Quantum Max Cut on a graph with 13 vertices and 16 edges

On 13 qubits, hᵢⱼ = (1 − SWAPᵢⱼ)/2 projects on a singlet. Bound the top eigenvalue λ of Σ hᵢⱼ over the 16 edges 1–2, 1–7, 2–3, 3–4, 4–5, 5–6, 5–7, 6–7, 7–8, 7–12, 7–13, 8–9, 9–10, 10–11, 11–12, 12–13.

Bounds are rounded outwards (lower ones down, upper ones up). Percentages come from the printed bounds, and the share of λ that the matching achieves is rounded down.

Any state's score bounds λ from below. A maximum cut, {1,3,5,6,8,10,12,13} | {2,4,7,9,11}, misses 5–6, 12–13, and scores 14/2 as a product state. Singlets on the matching 1–7, 3–4, 5–6, 8–9, 10–11, 12–13 leave 1/4 on the other edges, and score 6 + 10/4 = 8.5.

From above, a star of d edges has Σh ≤ (d+1)/2, so the positive parts of 2⟨h⟩ − 1 form a fractional matching. Its dual, yᵢ + yⱼ ≥ 1 with y = 1/2 on every vertex, gives λ ≤ (16 + 6.5)/2 = 11.25.

Squares of Hermitian operators are nonnegative, and expand by h² = h and {hᵢⱼ, hᵢₖ} = (hᵢⱼ + hᵢₖ − hⱼₖ)/2. Images are under (1 8)(2 9)(3 10)(4 11)(5 12)(6 13).
  (3 − 2(h₁,₂ + h₂,₃))² = 9 − 6(h₁,₂ + h₂,₃) − 2h₁,₃, weight 1, 2 images
  (3 − 2(h₃,₄ + h₄,₅))² = 9 − 6(h₃,₄ + h₄,₅) − 2h₃,₅, weight 1, 2 images
  (3 − 2(h₁,₇ + h₇,₈))² = 9 − 6(h₁,₇ + h₇,₈) − 2h₁,₈, weight 1
  (3 − 2(h₅,₆ + h₅,₇ + h₆,₇))² = 9 − 6(h₅,₆ + h₅,₇ + h₆,₇), weight 1, 2 images
The weighted sum is ≥ 0, with constant 2×9 + 2×9 + 9 + 2×9 = 63. Dropping non-edges, each coefficient of −h should reach 6:
  1–2, 8–9: 6
  1–7, 7–8: 6
  2–3, 9–10: 6
  3–4, 10–11: 6
  4–5, 11–12: 6
  5–6, 12–13: 6
  5–7, 7–12: 6
  6–7, 7–13: 6
So λ ≤ 63/6 = 10.5.

Diagonalization certifies 9.5740 ≤ λ ≤ 9.5741. Measured from the lower end, the stars are 18% off and these squares 9.7%. At level k of a hierarchy, a semidefinite program finds the best sum of squares of degree-k polynomials in Paulis or swaps:
  Pauli level 1 (42 moments): λ ≤ 13.6189, 42% off
  swap level 1 (1137 moments, 0.7 s): λ ≤ 9.8803, 3.2% off
  Pauli level 2 (1137 moments, 1 s): λ ≤ 9.7089, 1.4% off

Uncertified ⟨h⟩ at swap level 1 (in brackets, the top eigenstate), for one edge of each symmetry class: 0.76 (0.73) on 1–2, 0.64 (0.65) on 1–7, 0.65 (0.66) on 2–3, 0.76 (0.75) on 3–4, 0.66 (0.62) on 4–5, 0.72 (0.74) on 5–6, 0.36 (0.42) on 5–7, 0.38 (0.23) on 6–7. The relaxation puts 7.566 on the 21 pairs within {1…7}, where a total spin ≥ 1/2 allows (7 − 1)(7 + 3)/8 = 7.5. That constraint with its symmetry images gives 9.8695, closing 4% of the gap.

By the printed squares alone, the matching achieves 8.5/10.5 ≥ 80.9% of λ.